Three proposed lower bounds for three attracting masses, 3, 7 and 7

In the 3D continuum (ħ = 1), three particles with masses 3, 7 and 7 have
H = p₁²/6 + p₂²/14 + p₃²/14 − 3/r₁₂ − 1/r₁₃ − 5/r₂₃.
E is the bottom of the spectrum at zero total momentum, with no exchange symmetry imposed.
Test these claims.
(a) The local energy of exp(−3.15r₁₂ − 1.05r₁₃ − 35r₂₃/4) is at least its value for a large triangle, where the 1/r terms vanish and no cosine exceeds 1: E ≥ (−9.45 − 1.05 − 175/4 − 4.41 − 63/4 − 21/4)/4.
(b) Pair 23 has at least −175/4, and particle 1, with reduced mass 42/17, is bound best when the pair is one point, so E ≥ −175/4 − (42/17)·4²/2.
(c) E is concave in the inverse masses and couplings, so they may be replaced by their means, 13/63 and 3. Hall and Post's bound then gives E ≥ −(9/8)·3²/(13/63).

Final and intermediate bounds are rounded outwards (lower ones down, upper ones up) unless marked otherwise, with their coefficients rounded in the safe direction. Gaps come from the printed bounds.

1. A trial state. Any state's mean energy bounds E from above. Put r₁₂ = x + y, r₁₃ = x + z, r₂₃ = y + z, with volume r₁₂r₁₃r₂₃ dx dy dz. For the weight exp(−αx − βy − γz), let Π = αβγ. In units of 1/Π³, the overlap (the integral of 1) is 2(α + β + γ)(αβ + αγ + βγ) − 4Π, and the integral of 1/r₁₂ is 2α²β² + (α + β + γ)Π. By parts, ψ = e^(−F) has ⟨p²⟩ = ⟨∇²F⟩/2. Take ψ = exp(−r₁₂ − r₁₃/2 − 3r₂₃).
ψ² has (α, β, γ) = (3, 8, 7), Π = 168 and overlap 2·18·101 − 4·168 = 2964. 1/r₁₂ gives 2·24² + 3024 = 4176, 1/r₁₃ gives 2·21² + 3024 = 3906 and 1/r₂₃ gives 2·56² + 3024 = 9296.
Then p₁² gives 4176 + (1/2)·3906 = 6129, p₂² gives 4176 + 3·9296 = 32064 and p₃² gives (1/2)·3906 + 3·9296 = 29841. The kinetic energy is (1/6)·6129 + (1/14)·32064 + (1/14)·29841 = 38103/7 and the net attraction is 3·4176 + 3906 + 5·9296 = 62914.
Multiplying the exponents by λ gives ⟨H⟩ ≤ 1.8365λ² − 21.226λ. At λ ≈ 5.779, E ≤ −21.226²/(4·1.8365) ≤ −61.33.

2. A bound that holds. Each of these momenta is conjugate to its pair's separation, and is squared using p₁ + p₂ + p₃ = 0:
k₁₂ = 0.9p₁ − p₂/10, k₁₂² = 0.9p₁² + p₂²/10 − 0.09p₃²
k₁₃ = 0.9p₁ − p₃/10, k₁₃² = 0.9p₁² − 0.09p₂² + p₃²/10
k₂₃ = 0.43p₂ − 0.57p₃, k₂₃² = −0.2451p₁² + 0.43p₂² + 0.57p₃²
The kinetic energy is at least 0.163k₁₂² + 0.0601k₁₃² + 0.14k₂₃², term by term:
p₁²: 0.9·0.163 + 0.9·0.0601 − 0.2451·0.14 ≤ 1/6
p₂²: 0.1·0.163 − 0.09·0.0601 + 0.43·0.14 ≤ 1/14
p₃²: −0.09·0.163 + 0.1·0.0601 + 0.57·0.14 ≤ 1/14
As ak² − g/r ≥ −g²/(4a), E ≥ −(9/0.163 + 1/0.0601 + 25/0.14)/4 ≥ −62.61.

3. The claims.
(a) comes to −19.92 (rounded down), and is false: the trial state lies at least 41.41 below it. Those exponents are half the cusp values, so −3/(2r₁₂) − 1/(2r₁₃) − 5/(2r₂₃) is left over and the local energy has no lower bound.
(b) comes to −63.52 (rounded down), and is sound. In Jacobi coordinates the kinetic energy has no cross term, and at fixed r₂₃ the outer part can be shared as 3 : 1 between two atoms.
(c) comes to −49.07 (rounded down), and is false: the trial state lies at least 12.26 below it. Concavity runs the other way: the symmetric system is the mean of the six relabellings of this one, so its energy is at least E.

Result: −62.61 ≤ E ≤ −61.33. Relative to the trial state's total binding, 61.33, the gaps are 2.1% (shared kinetic energy) and 3.6% (claim (b)).